The spinless Salpeter equation for a particle of mass 0.5 in a sum of two powers

In the continuum in three dimensions (ħ = c = 1), H = √(p² + 0.25) + V(r), with V = r⁴ + 0.2√r. Bound the lowest level E for ℓ = 0, 1 and 2. Gaps are relative to the kinetic energy, without the rest mass.

Bounds are rounded outwards (lower ones down, upper ones up). Gaps and other percentages come from the printed numbers.

Two local substitutes for the root give lower bounds. One is Herbst's inequality, which in the sector ℓ is |p| ≥ C/r with C = 2Γ(ℓ/2 + 1)²/Γ(ℓ/2 + ½)². It's applied after √(p² + 0.25) ≥ s|p| + 0.5√(1 − s²) for any s in [0, 1]. The other uses that the square root is operator monotone: for any φ(r), 0.25 + p² ≥ M = 0.25 + φ′ + (2ℓ + 2)φ/r − φ², so H ≥ V + √M if M ≥ 0. From above, the root lies below each tangent (0.25 + p² + μ²)/(2μ), which gives a Schrödinger operator, and Ritz's method can take it exactly in momentum space. All bounds are proved in interval arithmetic. Brackets show the gap to the best bound on the other side.

For ℓ = 0, where the kinetic energy is about 1.49 (uncertified):
- With C = 2/π and s = 0.89, V + 0.89C/r ≥ 1.21, with its minimum at r ≈ 0.66, and the mass adds about 0.228, so E ≥ 1.43 (78%).
- φ = 2.3r/(1 + r²) gives M = 0.25 + 6.9/(1 + r²) − 9.89r²/(1 + r²)² and E ≥ 2.03 (38%), tightest at r ≈ 0.77.
- φ = 2.78r/(1 + r²) − 0.35r/(0.25 + r²) gives M = 0.25 − 1.05/(0.25 + r²) + 8.34/(1 + r²) + 0.5775r²/(0.25 + r²)² + 1.946r²/((1 + r²)(0.25 + r²)) − 13.2884r²/(1 + r²)² and E ≥ 2.09 (34%), tightest at r ≈ 0 and 0.74.
- The best φ solves a Klein–Gordon problem: a validated node count shows 0.25 + p² ≥ max(2.32 − V, 0)², so E ≥ 2.32 (19%).
- The nonrelativistic tangent μ = 0.5 adds 0.5 to the level of p² + V, at most 3.984, so E ≤ 4.49 (146%).
- The tangent μ = 2.1 adds about 1.110 to the level of p²/4.2 + V, at most 1.623, so E ≤ 2.74 (28%).
- The radial function e^(−2.6r) has ⟨V⟩ ≈ 0.638 and ⟨p²⟩ = 6.76, so Jensen's inequality would put its kinetic term below 2.648. Its momentum density, ∝ p²/(p² + 6.76)⁴, gives about 2.283, so E ≤ 2.93 (41%).
- Polynomials of 4, 6 and 8 terms times e^(−8r) give E ≤ 2.7465, 2.5981 and 2.5978 (1.5 s).
So 2.32 ≤ E ≤ 2.5978, a gap of 19%. The last Ritz step gained 0.11% of that.

For ℓ = 1, where the kinetic energy is about 2.39 (uncertified):
- With C = π/2 and s = 0.97, V + 0.97C/r ≥ 2.491, with its minimum at r ≈ 0.82, and the mass adds about 0.122, so E ≥ 2.61 (48%).
- φ = 5.8r e^(−r) gives M = 0.25 + 29e^(−r) − 5.8r e^(−r) − 33.64r²e^(−2r) and E ≥ 3.17 (24%), tightest at r ≈ 0.88.
- φ = 7.8r e^(−r) − 1.24r/(0.25 + r²) gives M = 0.25 − 6.2/(0.25 + r²) + 39e^(−r) − 7.8r e^(−r) + 0.9424r²/(0.25 + r²)² + 19.344r²e^(−r)/(0.25 + r²) − 60.84r²e^(−2r) and E ≥ 3.26 (20%), tightest at r ≈ 0.82.
- The best φ gives E ≥ 3.56 (7.9%).
- The nonrelativistic tangent μ = 0.5 adds 0.5 to the level of p² + V, at most 7.317, so E ≤ 7.82 (178%).
- The tangent μ = 3 adds about 1.542 to the level of p²/6 + V, at most 2.332, so E ≤ 3.88 (13%).
- The radial function r e^(−3.4r) has ⟨V⟩ ≈ 0.9530 and ⟨p²⟩ = 11.56, so Jensen's inequality would put its kinetic term below 3.437. Its momentum density, ∝ p⁴/(p² + 11.56)⁶, gives about 3.1274, so E ≤ 4.09 (22%).
- Polynomials of 4, 6 and 8 terms times r e^(−10r) give E ≤ 4.1261, 3.7537 and 3.7477 (1.6 s).
So 3.56 ≤ E ≤ 3.7477, a gap of 7.9%. The last Ritz step gained 3.2% of that.

For ℓ = 2, where the kinetic energy is about 3.23 (uncertified):
- With C = 8/π and s = 0.99, V + 0.99C/r ≥ 3.646, with its minimum at r ≈ 0.91, and the mass adds about 0.071, so E ≥ 3.71 (34%).
- φ = 8/(2 + r) gives M = 0.25 + 48/(r(2 + r)) − 72/(2 + r)² and E ≥ 4.01 (25%), tightest at r ≈ 0.92.
- φ = 8.7/(2 + r) − 44r e^(−5r) gives M = 0.25 + 52.2/(r(2 + r)) − 84.39/(2 + r)² − 308e^(−5r) + 220r e^(−5r) + 765.6r e^(−5r)/(2 + r) − 1936r²e^(−10r) and E ≥ 4.22 (18%), tightest at r ≈ 0.94.
- The best φ gives E ≥ 4.69 (3.7%).
- The nonrelativistic tangent μ = 0.5 adds 0.5 to the level of p² + V, at most 11.066, so E ≤ 11.57 (213%).
- The tangent μ = 3.8 adds about 1.933 to the level of p²/7.6 + V, at most 2.994, so E ≤ 4.93 (7.4%).
- The radial function r² e^(−4.3r) has ⟨V⟩ ≈ 1.099 and ⟨p²⟩ = 18.49, so Jensen's inequality would put its kinetic term below 4.329. Its momentum density, ∝ p⁶/(p² + 18.49)⁸, gives about 4.040, so E ≤ 5.14 (14%).
- Polynomials of 4, 6 and 8 terms times r² e^(−12r) give E ≤ 5.516, 4.860 and 4.809 (1.7 s).
So 4.69 ≤ E ≤ 4.809, a gap of 3.7%. The last Ritz step gained 43% of that.

The step from ℓ = 0 to ℓ = 1 is therefore between 0.96 and 1.43.